Onsager's bound for 30 ions in a round harmonic trap

30 classical point ions move in three dimensions: 25 of kind A (charge q = 3, stiffness s = 1), 2 of kind B (charge q = 1, stiffness s = 2) and 3 of kind C (charge q = 1, stiffness s = 3). A pair at distance r has the energy qq′/r, and the trap gives each particle qsρ²/2, where ρ is its distance from the centre. Enclose the lowest energy E₀.

Bounds are rounded outwards (lower ones down, upper ones up). Percentage gaps come from the printed bounds.

Onsager's idea is to smear each charge over a ball of radius a. By Newton's theorem that can only lower the repulsions, and it adds the self-energy 3q²/(5a). The result is a charged fluid, whose energy is convex in its density, so it can't lie below the fluid's equilibrium.

The fluid. A layer that encloses the charge y balances at ρ³ = y/s, and adds (3/2)(sy²)^(1/3) per unit charge, whose integral is 0.9(sy⁵)^(1/3). Stiffer kinds lie inside, with empty gaps between them.
kind | y | ρ | energy
C | 0 to 3 | 0 to 1 | 8.10
B | 3 to 5 | 1.145 to 1.357 | 9.50
A | 5 to 80 | 1.71 to 4.309 | 1323.62
The total is 1341.22.

Smearing also raises a particle's trap energy by (3/10)qsa². The two costs are least at a³ = q/s, when the ball has the fluid's density, and then total 0.9q²/a. The table uses the unrounded a.
kind | a | cost each | cost in all
A | 1.4422 | 5.61623 | 140.41
B | 0.7937 | 1.13393 | 2.27
C | 0.6934 | 1.29802 | 3.89
Subtracting 146.57 gives E₀ ≥ 1194.65.

The best of 300 numerical descents gives 1194.65 ≤ E₀ ≤ 1198.73. Its particles lie at these ρ:
kind | fluid | crystal | 2a | median distance to the nearest particle of any kind
A | 1.71–4.31 | 25 at 3.22–3.28 | 2.88 | 2.26
B | 1.14–1.36 | 2 at 1.00 | 1.59 | 1.20
C | 0.00–1.00 | 3 at 0.68 | 1.39 | 1.17

Overlapping balls account for 18.3% of the gap (uncertified, from unrounded values): 66 AA pairs within 2.88, the closest at 2.20 (17.8%); 6 BC pairs within 1.49, the closest at 1.20 (0.4%) and 3 CC pairs within 1.39, the closest at 1.17 (0.1%). The rest is the smeared crystal's energy above the fluid's. Relative to the correlation energy, 142.5, by which the crystal undercuts the 1341.22 of the fluid, the gap is 2.9%. Other shapes, each at its best size, do no better:
smearing | lower bound | gap
hollow spheres | 1187.3 | 8.0%
Gaussian clouds | 1189.68 | 6.4%
balls of one radius, 1.377 | 1190.94 | 5.5%

By the virial theorem the trap holds a third of E₀, so in any ground state its energy is between 398.21 and 399.58.